An expectation value from energy bounds for a well with exponential walls

(a) A particle on the line has H = −d²/dx² + V with V = 4e^(−4x) + (1/4)e^(2x) (ħ²/2m = 1). E₀ is its lowest energy. Enclose ⟨e^(−x)⟩₀, the average in the eigenstate of energy E₀.
(b) As in (a), with V = 4e^(−4x) + (1/2)e^(2x).

Bounds are rounded outwards (lower ones down, upper ones up). Gaps and percentages come from the rounded numbers as printed.

(a) Put y = e^(−x) > 0, so that y′ = −y and V = 4y⁴ + 1/(4y²).

If H + λO ≥ e, then E₀ + λ⟨O⟩₀ ≥ e. With an upper bound on E₀, each sign of λ bounds ⟨O⟩₀ from one side. Here O = y. Take ψ = φ = y^(16/5) e^(−6y), so that ψ′/φ = 6y − 16/5. Averaging over the normalized φ², ⟨yⁿ⁺¹⟩/⟨yⁿ⟩ = (5n + 32)/60, so ⟨1/y²⟩ = 200/33, ⟨y⟩ = 8/15, ⟨y²⟩ = 74/225 and ⟨y⁴⟩ = 12173/67500. Then
  kinetic = ⟨36y² − 192y/5 + 256/25⟩ = 296/25 − 512/25 + 256/25 = 8/5
  potential = ⟨4y⁴ + 1/(4y²)⟩ = 12173/16875 + 50/33 = 415153/185625
and E₀ ≤ 8/5 + 415153/185625 < 3.837. That decimal is used below.

For real W(x), integrating ‖ψ′ + Wψ‖² by parts gives H = A†A + U, with A = d/dx + W and U = V + W′ − W². As A†A ≥ 0, H ≥ inf U, and a number lies under U if the difference can be written with no negative term.

With λ = 4, V becomes 4y⁴ + 4y + 1/(4y²). For W = −4y²/5 − 7y/3 + 1/(2y),
  W′ = 8y²/5 + 7y/3 + 1/(2y) and W² = 16y⁴/25 + 56y³/15 + 49y²/9 − 4y/5 − 7/3 + 1/(4y²)
  U = 84y⁴/25 − 56y³/15 − 173y²/45 + 107y/15 + 7/3 + 1/(2y)
  y(U − 17/3) = 84y⁵/25 − 56y⁴/15 − 173y³/45 + 107y²/15 − 10y/3 + 1/2 = (y − 5/6)²[(y − 2/5)²(84y/25 + 77312/17375) + (5476/52125)(y − 157/740)²] + (1/108)(y − 1/2)² ≥ 0
so H + 4O ≥ 17/3 > 5.666. Hence ⟨O⟩₀ ≥ (17/3 − 3.837)/4 = 5489/12000 > 0.457.

With λ = −4, V becomes 4y⁴ − 4y + 1/(4y²). For W = 5/2 − 43y/10,
  W′ = 43y/10 and W² = 1849y²/100 − 43y/2 + 25/4
  U = 4y⁴ − 1849y²/100 + 109y/5 − 25/4 + 1/(4y²)
  y²(U − 23/20) = 4y⁶ − 1849y⁴/100 + 109y³/5 − 37y²/5 + 1/4 = (y − 1)²[(y − 2/5)²(4y² + 56y/5 + 23/50) + (121/100)(y − 21/55)²] + 4y⁴/25 ≥ 0
so H − 4O ≥ 23/20 = 1.15. Hence ⟨O⟩₀ ≤ (23/20 − 3.837)/(−4) = 2687/4000 < 0.672.

So 0.457 ≤ ⟨e^(−x)⟩₀ ≤ 0.672, a gap of 97% of the observable's standard deviation (0.221). Numerically (uncertified) ⟨e^(−x)⟩₀ ≈ 0.5268. On the same scale the lower bound misses it by 32%, and the upper by 66%.

(b) Put y = e^(−x) > 0, so that y′ = −y and V = 4y⁴ + 1/(2y²).

Take ψ = φ = y^(7/2) e^(−6y), so that ψ′/φ = 6y − 7/2. Averaging over the normalized φ², ⟨yⁿ⁺¹⟩/⟨yⁿ⟩ = (n + 7)/12, so ⟨1/y²⟩ = 24/5, ⟨y⟩ = 7/12, ⟨y²⟩ = 7/18 and ⟨y⁴⟩ = 35/144. Then
  kinetic = ⟨36y² − 42y + 49/4⟩ = 14 − 49/2 + 49/4 = 7/4
  potential = ⟨4y⁴ + 1/(2y²)⟩ = 35/36 + 12/5 = 607/180
and E₀ ≤ 7/4 + 607/180 = 461/90 < 5.123.

With λ = 5, V becomes 4y⁴ + 5y + 1/(2y²). For W = 7/(10y) − 11y/4,
  W′ = 11y/4 + 7/(10y) and W² = 121y²/16 − 77/20 + 49/(100y²)
  U = 4y⁴ − 121y²/16 + 31y/4 + 77/20 + 7/(10y) + 1/(100y²)
  y²(U − 112/15) = 4y⁶ − 121y⁴/16 + 31y³/4 − 217y²/60 + 7y/10 + 1/100 = (y − 3/5)²[(y − 1/2)²(4y² + 232y/27 + 1/9) + 161y³/972 + 112y²/27] + 203y⁵/4860 + 1319y⁴/32400 ≥ 0
so H + 5O ≥ 112/15 > 7.466. Hence ⟨O⟩₀ ≥ (112/15 − 461/90)/5 = 211/450 > 0.468.

With λ = −5, V becomes 4y⁴ − 5y + 1/(2y²). For W = 3 − 55y/12,
  W′ = 55y/12 and W² = 3025y²/144 − 55y/2 + 9
  U = 4y⁴ − 3025y²/144 + 325y/12 − 9 + 1/(2y²)
  y²(U − 3/2) = 4y⁶ − 3025y⁴/144 + 325y³/12 − 21y²/2 + 1/2 = (y − 1)²[(y − 1/2)²(4y² + 12y + 139/72) + y²/16 + 5/3168] + (16/99)(y − 5/16)² ≥ 0
so H − 5O ≥ 3/2 = 1.5. Hence ⟨O⟩₀ ≤ (3/2 − 461/90)/(−5) = 163/225 < 0.725.

So 0.468 ≤ ⟨e^(−x)⟩₀ ≤ 0.725, a gap of 113% of the observable's standard deviation (0.228). Numerically (uncertified) ⟨e^(−x)⟩₀ ≈ 0.5963. On the same scale the lower bound misses it by 56%, and the upper by 56%.